Completing the square for LiH₅⁷⁺ as a centred square pyramid

Nucleus 1 (charge 3) is at (0,0,0); nuclei 2–5 (charge 1) are at height z = 0, 1 from the z axis, at azimuths 0°, 90°, 180° and 270°; nucleus 6 (charge 1) is at (0,0,0.8). They are held fixed. An electron in ℝ³, at distances r₁, …, r₆ from them, has H = −½Δ − 3/r₁ − 1/r₂ − … − 1/r₆ in atomic units. We bound its ground energy E from below by an inequality that holds point by point.

Bounds are rounded outwards (lower ones down, upper ones up), and the proved floor on W also leaves a small margin. Gaps, and the percentages of them closed, come from the printed numbers.

For any real vector field F, ‖∇ψ + Fψ‖² ≥ 0 shows that E is at least the infimum of W = V + ½div F − ½|F|², V being H's potential. With unit vectors uᵢ pointing away from the nuclei, div uᵢ = 2/rᵢ. So F = 3u₁ + u₂ + u₃ + u₄ + u₅ + u₆ cancels V exactly, but reaches |F| = 8 far away and proves only E ≥ −32.

The point group C₄v makes the sites within {2–5} equivalent. The distances are
site | to 1 | to 2 | to 3 | to 4 | to 5 | to 6
1 | 0 | 1 | 1 | 1 | 1 | 0.8
2 | 1 | 0 | 1.41 | 2 | 1.41 | 1.28
6 | 0.8 | 1.28 | 1.28 | 1.28 | 1.28 | 0

Keep those cusps but let F = Σ fᵢuᵢ weaken with tᵢ = rᵢ/(rᵢ + 1). Then V + ½div F = Σ [(fᵢ − Zᵢ)/rᵢ + ½uᵢ·∇fᵢ], Zᵢ being the charges. Tuning the coefficients, and then searching among round ones nearby, gives
f₁ = 3 − 2.3t₁ + 3t₁² + 3.2t₁(t₂+t₃+t₄+t₅) + 5.2t₁t₆,
f₂ = 1 − 3.4t₂ − 4.4t₂² + 1.6t₂t₁ + 0.2t₂(t₃+t₅) + 1.1t₂t₄,
f₆ = 1 + 1.1t₆ − 2t₆² + 1.7t₆t₁ − 1.1t₆(t₂+t₃+t₄+t₅),
and the others by symmetry. Far away every t is 1, so Σ fᵢ = 21.7 + 4×(−3.7) + (−2.6) = 4.3 and W = −9.245. At some nearer points, in floating point, with W from the two rounded columns before it:
point | all tᵢ | all fᵢ | V + ½div F | ½F² | W
centroid | 0.12 0.50 0.50 0.50 0.50 0.40 | 3.77 −1.34 −1.34 −1.34 −1.34 0.32 | −6.119 | 3.768 | −9.887
midway 1–6 | 0.29 0.52 0.52 0.52 0.52 0.29 | 4.91 −1.31 −1.31 −1.31 −1.31 0.64 | −6.518 | 2.717 | −9.235
midway 1–2 | 0.33 0.33 0.53 0.60 0.53 0.49 | 5.53 −0.15 −1.33 −1.96 −1.33 0.28 | −5.599 | 3.617 | −9.216
midway 2–6 | 0.39 0.39 0.54 0.61 0.54 0.39 | 5.96 −0.41 −1.37 −1.92 −1.37 0.49 | −5.477 | 4.251 | −9.728
midway 2–3 | 0.41 0.41 0.41 0.61 0.61 0.52 | 6.40 −0.52 −0.52 −1.92 −1.92 0.23 | −5.042 | 4.851 | −9.893
At a nucleus W stays finite, but can depend on the direction of approach: −9.94 ± 0.03 at 1, −7.89 ± 1.54 at 2 and −8.75 ± 1.05 at 6. The lowest value that a search finds is −9.989, at the distances 0.64, 1.5, 0.80, 0.80, 1.5, 0.71 from the nuclei. Points prove nothing between them, so interval arithmetic covers space, up to symmetry, with about 300000 boxes, and proves W ≥ −10 in all of them and beyond. Hence E ≥ −10.

W is concave in the coefficients, so tuning them is a convex problem. The proved floors below come from unrounded coefficients, tuned with a penalty on their size and a margin far away to spare boxes; the last column is the optimum without those, on sample points and uncertified. If ten million boxes give no proof, the penalty is raised, and the table counts only the last try. Gaps are measured from the top of −9.742 ≤ E ≤ −9.724, which 16 Sturmian shells give in 1.7 s.
terms in fᵢ | coefficients | E ≥ | gap/(−E) | boxes | time | optimum
tᵢ | 3 | −12.2 | 25% | 3000 | 0.8 s | −12.1
up to tᵢ² | 6 | −11.4 | 17% | 10000 | 1.2 s | −11.3
up to tᵢ⁴ | 12 | −10.3 | 5.9% | 90000 | 1.0 s | −10.25
up to tᵢ², tᵢtⱼ | 14 | −9.89 | 1.7% | 700000 | 6.3 s | −9.88
up to tᵢ³, tᵢtⱼ | 17 | −9.89 | 1.7% | 2000000 | 16 s | −9.87
up to tᵢ⁴, tᵢtⱼ, tᵢ²tⱼ, tᵢtⱼ² | 36 | −9.756 | 0.33% | 4000000 | 31 s | −9.742

From the optimum −11.3, two more powers of tᵢ close 67% of the gap, and the products tᵢtⱼ instead close 90%. Leaving out one product and its symmetric partners lowers the optimum −9.88 to −9.99 for t₁t₂ (1 apart), −9.99 for t₁t₆ (0.8 apart) and −9.93 for t₂t₃ (1.41 apart), but widens the fourth row's optimal gap by under a fifth for t₂t₄ (2 apart) or t₂t₆ (1.28 apart).